Density-matrix conditions for a 12-site piece of the triangular lattice in the Hubbard model

The sites, with one orbital each, lie on a triangular grid:

     1
   2   3       4
 5   6   7   8   9
  10  11
    12

The 20 nearest-neighbour bonds are 1–2–3, 5–6–7–8–9, 10–11–12, 1–3, 2–5, 2–6, 3–6, 3–7, 4–8, 4–9, 5–10, 6–10, 6–11, 7–11 and 10–12. The Hamiltonian is H = −t Σ hᵢⱼ + U Σ nᵢ↑nᵢ↓, where hᵢⱼ = Σσ (c†ᵢσ cⱼσ + h.c.) hops along a bond. Here t = −1 and U = 3, so energies are in units of |t|.

We bound E₀, the lowest energy of this finite lattice model with 12 electrons and any spin, by minimizing ⟨H⟩ under conditions that every two-electron density matrix obeys. The dual solutions are verified in interval arithmetic.

Bounds are rounded outwards (lower ones down, upper ones up). Gaps, gains and their percentages come from the printed numbers.

The one-electron levels are −2.164, −2, −1.595, −1 (three times), −0.738, 0.418, 1, 2, 2.152 and 3.927, so 12 free electrons close a shell below a gap of 0.262. The best determinant found, with Sᶻ = 1, gives E₀ ≤ −8.889 and a Lanczos vector of spin 1 over 853,776 determinants gives E₀ ≤ −10.105, a correlation energy of 1.216.

Averaged over spin rotations and the four permutations of the sites that preserve H, the one- and two-electron density matrices have 2169 distinct entries, which fix ⟨H⟩ and are tied by ⟨Σnᵢ⟩ = 12 and ⟨c†c(Σnᵢ − 12)⟩ = 0. Condition D asks for ⟨A†A⟩ ≥ 0 for every combination A of products cc, which gives blocks of 78 singlet and 66 triplet pairs. Alone, it lets all 66 electron pairs take the ground state of two electrons with the one-body terms divided by 11. That energy is at least −0.3610 for a singlet and −0.3786 for a triplet, so E₀ ≥ 66×(−0.3786) = −24.9876. This puts 6.00 electrons in one orbital.

Q does the same for c†c†, and G for c†c less a constant, with 144 charge and 144 spin operators. T1 and T2 ask for ⟨A†A + AA†⟩ ≥ 0 with A made of ccc or of c†cc, in which three-electron terms cancel. Here their terms lie on at most two sites or on one of the 37 connected triples. Symmetry splits the blocks further.

conditions | largest block | seconds | E₀ ≥ | gap/correlation energy
DQ | 43 | 5.0 | −13.142 | 250%
DG | 74 | 9.6 | −11.084 | 81%
DQG | 74 | 11 | −10.927 | 68%
DQG + T1 | 105 | 15 | −10.795 | 57%
DQG + T2 terms within a bond | 77 | 14 | −10.927 | 68%
DQG + T2 terms on any two sites | 206 | 14 | −10.865 | 63%
DQG + T1 + T2 | 323 | 34 | −10.587 | 40%

The optima found violate the missing conditions by these lowest eigenvalues, for A with a unit vector of coefficients over distinct products of spin orbitals.

optimum | Q (singlet, triplet) | G (charge, spin) | T1 (spin ½, 3/2) | T2 (spin ½, 3/2)
D | −5.0, −2.0 | −30, −8.0 | −4.4, −1.9 | −24, −5.9
DQ | imposed | −0.39, −0.45 | −0.087, −0.043 | −0.48, −0.53
DG | −0.18, −0.0096 | imposed | −0.11, −0.0076 | −0.12, −0.033
DQG | imposed | imposed | −0.031, −0.012 | −0.043, −0.038
DQG + T1 | imposed | imposed | imposed | −0.020, −0.033

A most violated T2 operator at the DQG optimum has 1%, 70% and 29% of its weight on one, two and three sites. Of the 0.340 that T1 and T2 gain together, T1 alone brings 39% and T2 within bonds 0%. Taking one block out of DQG lowers its unrounded bound by 0.379 for G's spin block, 0.153 for Q's singlets, 0.117 for D's singlets, 0.074 for G's charge block and 0.031 for D's triplets, and by under 0.001 for Q's triplets. Some of the uncertified optimal moments compare with the symmetry-averaged trial state's as follows.

moment | DQ | DQG | all five | trial state
⟨n₁⟩ | 0.973 | 0.966 | 0.958 | 0.971
⟨n₂⟩ | 1.017 | 1.025 | 1.023 | 0.977
⟨n₃⟩ | 1.012 | 1.017 | 1.016 | 0.972
⟨n₄⟩ | 1.021 | 1.009 | 1.029 | 1.083
⟨n₅⟩ | 0.976 | 0.968 | 0.965 | 0.985
⟨n₁↑n₁↓⟩ | 0.055 | 0.094 | 0.102 | 0.132
⟨n₂↑n₂↓⟩ | 0.078 | 0.139 | 0.156 | 0.144
⟨n₃↑n₃↓⟩ | 0.075 | 0.133 | 0.148 | 0.139
⟨n₄↑n₄↓⟩ | 0.063 | 0.105 | 0.132 | 0.173
⟨n₅↑n₅↓⟩ | 0.063 | 0.115 | 0.130 | 0.163
⟨h₁₂⟩ | −1.002 | −0.944 | −0.935 | −1.053
⟨h₁₃⟩ | −1.029 | −0.941 | −0.951 | −1.049
⟨h₂₃⟩ | −0.543 | −0.557 | −0.567 | −0.343
⟨h₂₅⟩ | −0.878 | −0.852 | −0.874 | −0.876
⟨h₂₆⟩ | −0.472 | −0.532 | −0.544 | −0.501
⟨S₁·S₂⟩ | −0.507 | −0.219 | −0.199 | −0.223
⟨S₁·S₃⟩ | −0.533 | −0.215 | −0.205 | −0.223
⟨S₂·S₃⟩ | −0.124 | −0.043 | −0.035 | 0.054
⟨S₂·S₅⟩ | −0.359 | −0.142 | −0.155 | −0.131
natural occupation 5 | 1.651 | 1.555 | 1.642 | 1.837
natural occupation 6 | 1.359 | 1.343 | 1.356 | 1.031
natural occupation 7 | 1.048 | 1.082 | 1.038 | 1.011
natural occupation 8 | 0.105 | 0.214 | 0.213 | 0.164

As the electron number N varies, the first three rungs give these lower bounds.

N | best determinant | trial spin | E₀ ≤ | DQ | DG | DQG | last gap/correlation energy
8 | −10.424 | 1 | −11.136 | −12.405 | −11.542 | −11.484 | 49%
9 | −10.724 | 3/2 | −11.365 | −13.039 | −11.962 | −11.864 | 78%
10 | −10.281 | 1 | −11.115 | −13.446 | −12.050 | −11.892 | 93%
11 | −9.702 | 1/2 | −10.825 | −13.550 | −11.759 | −11.590 | 68%
12 | −8.889 | 1 | −10.105 | −13.142 | −11.084 | −10.927 | 68%
13 | −7.942 | 1/2 | −9.173 | −12.088 | −10.024 | −9.893 | 58%
14 | −6.640 | 0 | −7.874 | −10.392 | −8.558 | −8.359 | 39%